A moment bootstrap for the spinless t–V model on a two-dimensional net with four-rings and four sites per cell at n = 1/2

Spinless fermions move on an infinite two-dimensional lattice with sites A, B, C and D in each cell. Each cell's bonds, with the far end's cell offset in brackets, are of five types:
  α: A–B, B–D(0,1)
  β: A–D
  γ: B–C, B–C(1,1)
  δ: C–D, A–C(1,0)
  ζ: C–C(0,1)
Coordination numbers are 3 for A and D, 4 for B, and 6 for C.

  H = Σ_bonds [−t T_ij + V q_i q_j],

with T_ij = c†_i c_j + h.c. and q_i = n_i − ½. Here t = 1 and V = 1.5. There are n = 1/2 fermions per site, or 2 per cell, and e is the ground-state energy per site. Which families of operators raise the lower bound on e most?

Bounds on e are rounded outwards (lower ones down, upper ones up), and a tiny safety margin can shift even round values. Gaps and percentages come from the rounded bounds.

For any operators O_a, the matrix ⟨O_a† O_b⟩ is positive semidefinite. The expectation values (moments) of a ground state averaged over the symmetries of H, particle–hole included, obey this. So the least energy of all symmetric moments that do, and that have the given density, is a lower bound, which a sum of squares certifies. Sites are named by position, so B10 is site B of cell (1,0). The equations of motion
  [c(A00), H] = −[c(B00) + c(D00) + c(C10)] + 1.5 [q(B00) + q(D00) + q(C10)] c(A00),
  [c(B00), H] = −[c(A00) + c(C00) + c(D01) + c(C11)] + 1.5 [q(A00) + q(C00) + q(D01) + q(C11)] c(B00),
  [c(C11), H] = −[c(B00) + c(A01) + c(C10) + c(B11) + c(D11) + c(C12)] + 1.5 [q(B00) + q(A01) + q(C10) + q(B11) + q(D11) + q(C12)] c(C11)
suggest which O to try.

Positive density matrices on single bonds, kept throughout, give e ≥ −2.7501. At that optimum the amplitudes g = ⟨c†_i c_j⟩ around site C have Σg² = 6 × 0.500² ≈ 1.500, above Pauli's limit ⟨n⟩(1 − ⟨n⟩) = 0.500 × 0.500 ≈ 0.250. Operators are taken from windows: those of radius 0 to 3, counted in bonds, around the site A00 hold 1, 4, 11 and 26 sites. Taking as O every c_i and c†_i in the largest window gives −1.5794. With windows of radius 0, 1, 2 and 3 this bound is −2.7501, −2.2501, −1.6379 and −1.5794.

Upper bounds come from trial states. Uncorrelated sites, filled at random, have energy 0. A Hartree–Fock state in a doubled cell (densities that differ by up to 0.78 on equivalent sites) gives e ≤ −1.0974. Separate strips holding 11/12 of the bonds, in matrix-product states of bond dimension 120, give e ≤ −1.0438. A gap is the distance from a lower bound to −1.0974, relative to the energy 1.0974 gained over the uncorrelated sites.

Each round now tries every remaining family and keeps the best. One-site operators fill the window of radius 3, and the others that of radius 2, which has 13 bonds. Here a pair i, j is a bond; a triple i, j, k is any three connected sites; l is two bonds from i. Adjoints are included. The 6-site ρ is the density matrix of the sites B00 C00 A01 B01 C01 D01. A ground state also has ⟨[H, O]⟩ = 0, which is tried for number-conserving O of low degree whose equation needs no new moments. Trials above a size limit were skipped. Each entry is the rise of the rounded lower bound, in percent of the distance 0.4820 from −1.5794 to the upper bound, and 0 stands for anything under 0.05.
family | new moments at first | round 1 | round 2 | round 3 | round 4 | round 5
{n_i, c†_i c_j} | 194 | 42.9 | 6.2 | kept | kept | kept
c_i c_j | 59 | 0 | 0 | 0 | 0 | 0
q_i c_j | 249 | 79.8 | kept | kept | kept | kept
q_i q_j | 53 | 0 | 0 | 0 | 0 | 0
c†_i c_j c_k | 1283 | 0 | not tried | not tried | not tried | not tried
c†_i c_l | 334 | 0 | 0 | 0.7 | 0.7 | 0.4
c_i c_l | 227 | 0 | 0 | 0 | 0 | 0
6-site ρ | 231 | 56.4 | 3.0 | 0.4 | 0.8 | kept
⟨[H, O]⟩ = 0 | 0 | no equations | 1.1 | 1.0 | kept | kept
Once q_i c_j is in, the gain from ⟨[H, O]⟩ = 0 grows from 0% to 1.1%. Once {n_i, c†_i c_j} is in, the gain from c†_i c_l grows from 0% to 0.7%. Most of what 6-site ρ offered in round 1 is also supplied by q_i c_j. Most of what {n_i, c†_i c_j} offered in round 1 is also supplied by q_i c_j.

In the ladder each row adds to those above it. The last columns are some uncertified means at one optimum. Sums and limits use their unrounded values.
added | moments | largest matrix | seconds for this solve alone | lower bound | gap | T_ij on α | T_ij on β | T_ij on γ | T_ij on δ | T_ij on ζ | Σg² | Pauli's limit
bonds only | 10 | 2 | <0.1 | −2.7501 | 151% | 1.000 | 1.000 | 1.000 | 1.000 | 1.000 | 1.500 | 0.250
c_i | 46 | 26 | <0.1 | −1.5794 | 44% | 0.530 | 0.465 | 0.316 | 0.410 | 0.341 | 0.192 | 0.250
q_i c_j | 295 | 52 | <0.1 | −1.1946 | 8.9% | 0.418 | 0.486 | 0.292 | 0.315 | 0.267 | 0.128 | 0.250
{n_i, c†_i c_j} | 461 | 53 | 0.1 | −1.1647 | 6.1% | 0.422 | 0.479 | 0.291 | 0.314 | 0.267 | 0.127 | 0.250
⟨[H, O]⟩ = 0 | 461 | 53 | 0.1 | −1.1597 | 5.7% | 0.422 | 0.495 | 0.263 | 0.314 | 0.250 | 0.115 | 0.250
6-site ρ | 627 | 53 | 0.2 | −1.1560 | 5.3% | 0.425 | 0.502 | 0.254 | 0.317 | 0.251 | 0.114 | 0.250
c†_i c_l | 1122 | 101 | 0.8 | −1.1541 | 5.2% | 0.427 | 0.499 | 0.249 | 0.317 | 0.249 | 0.112 | 0.250

From the bound −1.1541 after round 5, leaving out c_i costs 0.0350; q_i c_j costs 0.0284; {n_i, c†_i c_j} costs 0.0202; ⟨[H, O]⟩ = 0 costs 0.0060; 6-site ρ costs 0.0021; c†_i c_l costs 0.0019.

The gap 0.0567 of the best bound splits among the terms of H by the difference of their uncertified means:
term | coefficient per site | mean in the bound | in the best trial state | part of the gap
T_ij on α bonds | −0.5 | 0.42700 | 0.36212 | 0.0324
q_i q_j on α bonds | 0.75 | −0.16527 | −0.17571 | −0.0078
T_ij on β bonds | −0.25 | 0.49895 | 0.42749 | 0.0179
q_i q_j on β bonds | 0.375 | −0.17514 | −0.18723 | −0.0045
T_ij on γ bonds | −0.5 | 0.24930 | 0.23372 | 0.0078
q_i q_j on γ bonds | 0.75 | −0.14811 | −0.16241 | −0.0107
T_ij on δ bonds | −0.5 | 0.31706 | 0.26451 | 0.0263
q_i q_j on δ bonds | 0.75 | −0.15037 | −0.16480 | −0.0108
T_ij on ζ bonds | −0.25 | 0.24851 | 0.20598 | 0.0106
q_i q_j on ζ bonds | 0.375 | −0.15203 | −0.16391 | −0.0045

Result: −1.1541 ≤ e ≤ −1.0974, a gap of 5.2%.